Contact forces on a line: energy bounds for ABC with masses 3 : 2 : 1

Particles on a continuous line, at zero total momentum, have H = Σpᵢ²/2mᵢ − Σgᵢⱼ δ(xᵢ − xⱼ), with ħ = 1, masses m_A = 3, m_B = 2 and m_C = 1, and couplings g_AC = 1, g_BC = −1 and g_AB = 1, 2 or 5. Bound the bottom E of the spectrum of ABC, and test its stability.

Bounds given as decimals are rounded outwards (lower ones down, upper ones up), and decimal values of ε down. Percentages come from the printed numbers.

Pairs. If the kinetic energy is shared out as Σaᵢⱼpᵢⱼ², with pᵢⱼ conjugate to xᵢ − xⱼ, each attractive pair contributes at least −g²/4a. With μ the reduced mass, the naive a = 1/(4μ) drops the pairs' overall motion, and Hall and Post's a = (mᵢ + mⱼ)/(2μΣm) does not. Their optimized version also mixes spectators' momenta into each pᵢⱼ (particles are numbered alphabetically). Percentages are gaps to the best upper bound, relative to its size.
For g_AB = 1, the attractive pairs AB and AC get a = (5/24, 1/3) and E ≥ −6/5 − 3/4 = −39/20 (194%), or a = (25/72, 4/9) and E ≥ −18/25 − 9/16 ≥ −1.2825 (93%). With p₁₂ = (p₁ − p₂)/2 + (25/99)p₃ and p₁₃ = (p₁ − p₃)/2 + (96/241)p₂, the shares can be a = (0.41003, 0.64149), rounded down, and E ≥ −0.9995 (51%).
For g_AB = 2, the attractive pairs AB and AC get a = (5/24, 1/3) and E ≥ −24/5 − 3/4 = −111/20 (131%), or a = (25/72, 4/9) and E ≥ −72/25 − 9/16 ≥ −3.443 (43%). With p₁₂ = (p₁ − p₂)/2 + (8/51)p₃ and p₁₃ = (p₁ − p₃)/2 + (83/180)p₂, the shares can be a = (0.4157, 0.6176), rounded down, and E ≥ −2.811 (17%).
For g_AB = 5, the attractive pairs AB and AC get a = (5/24, 1/3) and E ≥ −30 − 3/4 = −123/4 (105%), or a = (25/72, 4/9) and E ≥ −18 − 9/16 = −297/16 (24%). With p₁₂ = (p₁ − p₂)/2 + (27/244)p₃ and p₁₃ = (p₁ − p₃)/2 + (6257/12704)p₂, the shares can be a = (0.4166, 0.6004), rounded down, and E ≥ −15.42 (2.8%).

Orderings. Cut space into the orderings of the particles, and split each contact's g into shares y and y′ for the two orderings that meet there. In one ordering, give the particles numbers u that step up by y from left to right. Completing the squares |∂ᵢΨ + 2mᵢuᵢΨ|², with Σmu shifted to 0, absorbs those shares and leaves the energy ε = −2[Σmu² − (Σmu)²/Σm], so E ≥ min ε. One choice is y = g/2. Another is Barta's, 2mᵢuᵢ = −∂ᵢ ln ψ for ψ = exp(−Σκᵢⱼ|xᵢ − xⱼ|) with κ = μg, and then ε is ψ's local energy. Mirror images are counted together.
For g_AB = 1, κ = 6/5 (AB), 3/4 (AC) and −2/3 (BC).
ordering | ε for y = g/2 | 2mu from ψ | its ε
ABC | −2/3 | −39/20, 28/15, 1/12 | −1.5084
ACB | −5/12 | −39/20, 17/12, 8/15 | −41/24
BAC | −17/12 | −8/15, 9/20, 1/12 | −0.1084
Halving is limited by BAC, where u = (0, 1/2, 1) and E ≥ −2[7/4 − (5/2)²/6] = −17/12 (114%). Barta's choice is limited by ACB, and gives E ≥ −41/24 (158%).
For g_AB = 2, κ = 12/5 (AB), 3/4 (AC) and −2/3 (BC).
ordering | ε for y = g/2 | 2mu from ψ | its ε
ABC | −29/12 | −63/20, 46/15, 1/12 | −4.009
ACB | −5/12 | −63/20, 17/12, 26/15 | −3.409
BAC | −15/4 | −26/15, 33/20, 1/12 | −29/24
Halving is limited by BAC, where u = (0, 1, 3/2) and E ≥ −2[21/4 − (9/2)²/6] = −15/4 (56%). Barta's choice is limited by ABC, and gives E ≥ −4.009 (67%).
For g_AB = 5, κ = 6 (AB), 3/4 (AC) and −2/3 (BC).
ordering | ε for y = g/2 | 2mu from ψ | its ε
ABC | −50/3 | −27/4, 20/3, 1/12 | −449/24
ACB | −5/12 | −27/4, 17/12, 16/3 | −377/24
BAC | −75/4 | −16/3, 21/4, 1/12 | −281/24
Halving is limited by BAC, where u = (0, 5/2, 3) and E ≥ −2[111/4 − (21/2)²/6] = −75/4 (25%). Barta's choice is limited by ABC, and gives E ≥ −449/24 (25%).

Best shares. Maximizing min ε, with y + y′ ≥ g at each contact, is a convex problem, whose solution is rounded here. The last column compares its multipliers with the orderings' probabilities in the best one-term trial state, each rounded so that they add up to 1. For g_AB = 1:
ordering | y | ε | probability
ABC | 0.57, −0.34 | −0.7798 | 0.365 / 0.324
ACB | 0.72, −0.54 | −0.7776 | 0.260 / 0.107
BAC | 0.43, 0.28 | −0.7843 | 0.375 / 0.569
So E ≥ −0.7843, and with six decimals in y, E ≥ −0.7809 (18%, 0.05 s).
For g_AB = 2:
ordering | y | ε | probability
ABC | 1.01, −0.51 | −2.464 | 0.467 / 0.500
ACB | 1.17, −0.49 | −2.454 | 0.070 / <0.001
BAC | 0.99, −0.17 | −2.438 | 0.463 / 0.500
So E ≥ −2.464, and with six decimals in y, E ≥ −2.45075 (2.1%, 0.02 s).
For g_AB = 5:
ordering | y | ε | probability
ABC | 2.5, −1.44 | −15.01 | 0.495 / 0.500
ACB | 1.92, 0.44 | −14.96 | 0.010 / <0.001
BAC | 2.5, −0.92 | −15.02 | 0.495 / 0.500
So E ≥ −15.02, and with six decimals in y, E ≥ −15.0079 (0.053%, 0.02 s).

Upper bounds. The state exp(−Σ c × gap between neighbours) is continuous if each rate c depends only on the two groups that the gap separates, and an ordering then has weight Π1/c, as does its mirror image.
For g_AB = 1, ψ has c = 39/20 (A|BC), 8/15 (B|AC) and 1/12 (C|AB), and the weighted mean of its unrounded ε gives E ≤ −0.4511. Rates (1.7, 0.97, 0.32) give −0.6238, and a sum of six such terms gives −0.6631 (0.9 s).
For g_AB = 2, ψ has c = 63/20 (A|BC), 26/15 (B|AC) and 1/12 (C|AB), and the weighted mean of its unrounded ε gives E ≤ −2.222. Rates (2.4, 2.4, 0.0018) give −2.39999, and a sum of six such terms gives −2.40000 (0.03 s).
For g_AB = 5, ψ has c = 27/4 (A|BC), 16/3 (B|AC) and 1/12 (C|AB), and the weighted mean of its ε gives E ≤ −14.80. Rates (6, 6, 0.0015) give −14.9999, and a sum of six such terms gives −14.9999 (0.02 s).

Result. The same method bounds the fragments, whose energies are the break-up thresholds. For g_AB = 1, −0.7809 ≤ E ≤ −0.6631. The thresholds obey E(AB) ≥ −3/5, E(AC) ≥ −3/8 and E(BC) ≥ 0, so ABC is stable by at least 0.063. For g_AB = 2, −2.45075 ≤ E ≤ −2.40000. The thresholds obey E(AB) ≥ −12/5, E(AC) ≥ −3/8 and E(BC) ≥ 0, so stability is not proved. For g_AB = 5, −15.0079 ≤ E ≤ −15, the latter from a free dimer. The thresholds obey E(AB) ≥ −15, E(AC) ≥ −3/8 and E(BC) ≥ 0, so stability is not proved.